Sharing the kinetic energy among the terms of the potential −2/r + 2√r + r⁴

In the continuum in three dimensions, H = −∇² + V(r) (ħ = 1, mass ½), with V(r) = −2/r + 2√r + r⁴. Bound the lowest level E for ℓ = 0, ℓ = 1 and ℓ = 3 by splitting H into three one-term problems. Errors, in brackets, are relative to the kinetic energy.

Bounds are rounded outwards (lower ones down, upper ones up), and the scaled levels ε are rounded down. Errors come from the printed numbers.

Give each term a share x of T = −∇². The lowest level of a sum is at least the sum of the lowest levels, which by scaling are 4ε/x for −2/r, 2^(4/5) x^(1/5) ε for 2√r and x^(2/3) ε for r⁴. Each ε is the level for coefficients of unit size. It depends on λ, where the centrifugal term is (λ² − ¼)/r². For −1/r, ε = −1/(1 + 2λ)². Validated node counts bound ε from below in the other cases. The best shares make ⟨T⟩ equal in the pieces' own ground states. Next, λ²/r² can have its own shares y, so that a piece's kinetic part is proportional to x(−d²/dr² − 1/(4r²)) + yλ²/r², and its own λ is λ√(y/x). The best y make the pieces agree on ⟨1/r²⟩ too. Moments are uncertified, as is a piece's slack, which is its energy in the true state minus its lowest level. Errors are measured from the middle of the true level's interval.

For ℓ = 0, λ = 0.5, and the true level has 2.3328 < E < 2.3329, ⟨T⟩ ≈ 3.66 and ⟨1/r²⟩ ≈ 5.88. With ε = −0.25, 1.83339 and 3.79967, equal shares give −3.000 + 2.562 + 1.827, or E ≥ 1.38 (26%), and ⟨T⟩ ≈ 9.00, 1.54 and 3.65. Shares 0.529, 0.116 and 0.355 give −1.8904 + 2.0748 + 1.9050, or E ≥ 2.08 (6.9%), with ⟨T⟩ ≈ 3.57, 3.58 and 3.58, and ⟨1/r²⟩ ≈ 7.15, 5.44 and 4.32. With both kinds of share:
term | x | y | own λ | ε | level | ⟨1/r²⟩ | share of slack
−2/r | 0.37 | 0.721 | 0.69797 | −0.1742 | −1.883 | 6.09 | 58%
2√r | 0.13 | 0.093 | 0.42290 | 1.78962 | 2.072 | 6.08 | 4%
r⁴ | 0.5 | 0.186 | 0.30496 | 3.21416 | 2.025 | 6.08 | 38%
This sums to E ≥ 2.21 (3.4%), so y removes 51% of the error. The radial function exp(−½(r/b)²) has ⟨H⟩ ≈ 1.5/b² − 2.25676/b + 2.0741√b + 3.75b⁴. At b = 0.653 that is 3.5177 − 3.4560 + 1.6760 + 0.6818, so E ≤ 2.420 (2.4%). The radial function exp(−½(r/b)^1.7) has ⟨H⟩ ≈ 1.10988/b² − 2.004927/b + 2.22509√b + 7.55463b⁴. At b = 0.553 that is 3.6293 − 3.6255 + 1.6547 + 0.7065, so E ≤ 2.365 (0.88%).

For ℓ = 1, λ = 1.5, and the true level has 7.0458 < E < 7.0459, ⟨T⟩ ≈ 5.36 and ⟨1/r²⟩ ≈ 1.43. With ε = −0.0625, 2.30049 and 7.10844, equal shares give −0.750 + 3.215 + 3.417, or E ≥ 5.88 (22%), and ⟨T⟩ ≈ 2.25, 1.93 and 6.83. Shares 0.216, 0.0929 and 0.6911 give −1.1574 + 2.4903 + 5.5565, or E ≥ 6.88 (3.1%), with ⟨T⟩ ≈ 5.36, 5.36 and 5.36, and ⟨1/r²⟩ ≈ 1.79, 1.55 and 1.33. With both kinds of share:
term | x | y | own λ | ε | level | ⟨1/r²⟩
−2/r | 0.076 | 0.293 | 2.9452 | −0.0210623 | −1.1085 | 1.44
2√r | 0.071 | 0.107 | 1.8414 | 2.43126 | 2.4941 | 1.44
r⁴ | 0.853 | 0.6 | 1.2580 | 6.26493 | 5.6348 | 1.44
This sums to E ≥ 7.020 (0.48%), so y removes 84% of the error. The radial function r exp(−½(r/b)^2.1) has ⟨H⟩ ≈ 2.76237/b² − 1.57043/b + 2.36418√b + 7.08103b⁴. At b = 0.718 that is 5.3584 − 2.1872 + 2.0033 + 1.8819, so E ≤ 7.057 (0.21%).

For ℓ = 3, λ = 3.5, and the true level has 15.72792 < E < 15.72793, ⟨T⟩ ≈ 10.4 and ⟨1/r²⟩ ≈ 0.643. With ε = −0.015625, 2.95445 and 14.9234, equal shares give −0.19 + 4.13 + 7.17, or E ≥ 11.1 (44%), and ⟨T⟩ ≈ 0.563, 2.48 and 14.3. Shares 0.0774, 0.0553 and 0.8673 give −0.8075 + 2.8830 + 13.5721, or E ≥ 15.647 (0.78%), with ⟨T⟩ ≈ 10.4, 10.4 and 10.4, and ⟨1/r²⟩ ≈ 0.745, 0.693 and 0.635. With both kinds of share:
term | x | y | own λ | ε | level | ⟨1/r²⟩
−2/r | 0.018 | 0.0928 | 7.9470 | −0.00350373 | −0.77861 | 0.644
2√r | 0.032 | 0.0632 | 4.9187 | 3.3116 | 2.89662 | 0.644
r⁴ | 0.95 | 0.844 | 3.2990 | 14.0778 | 13.60454 | 0.644
This sums to E ≥ 15.7225 (0.052%), so y removes 93% of the error. The radial function r³ exp(−½(r/b)^2.3) has ⟨H⟩ ≈ 6.29437/b² − 1.20515/b + 2.63141√b + 12.44914b⁴. At b = 0.777 that is 10.42582 − 1.55103 + 2.31952 + 4.53757, so E ≤ 15.7319 (0.038%).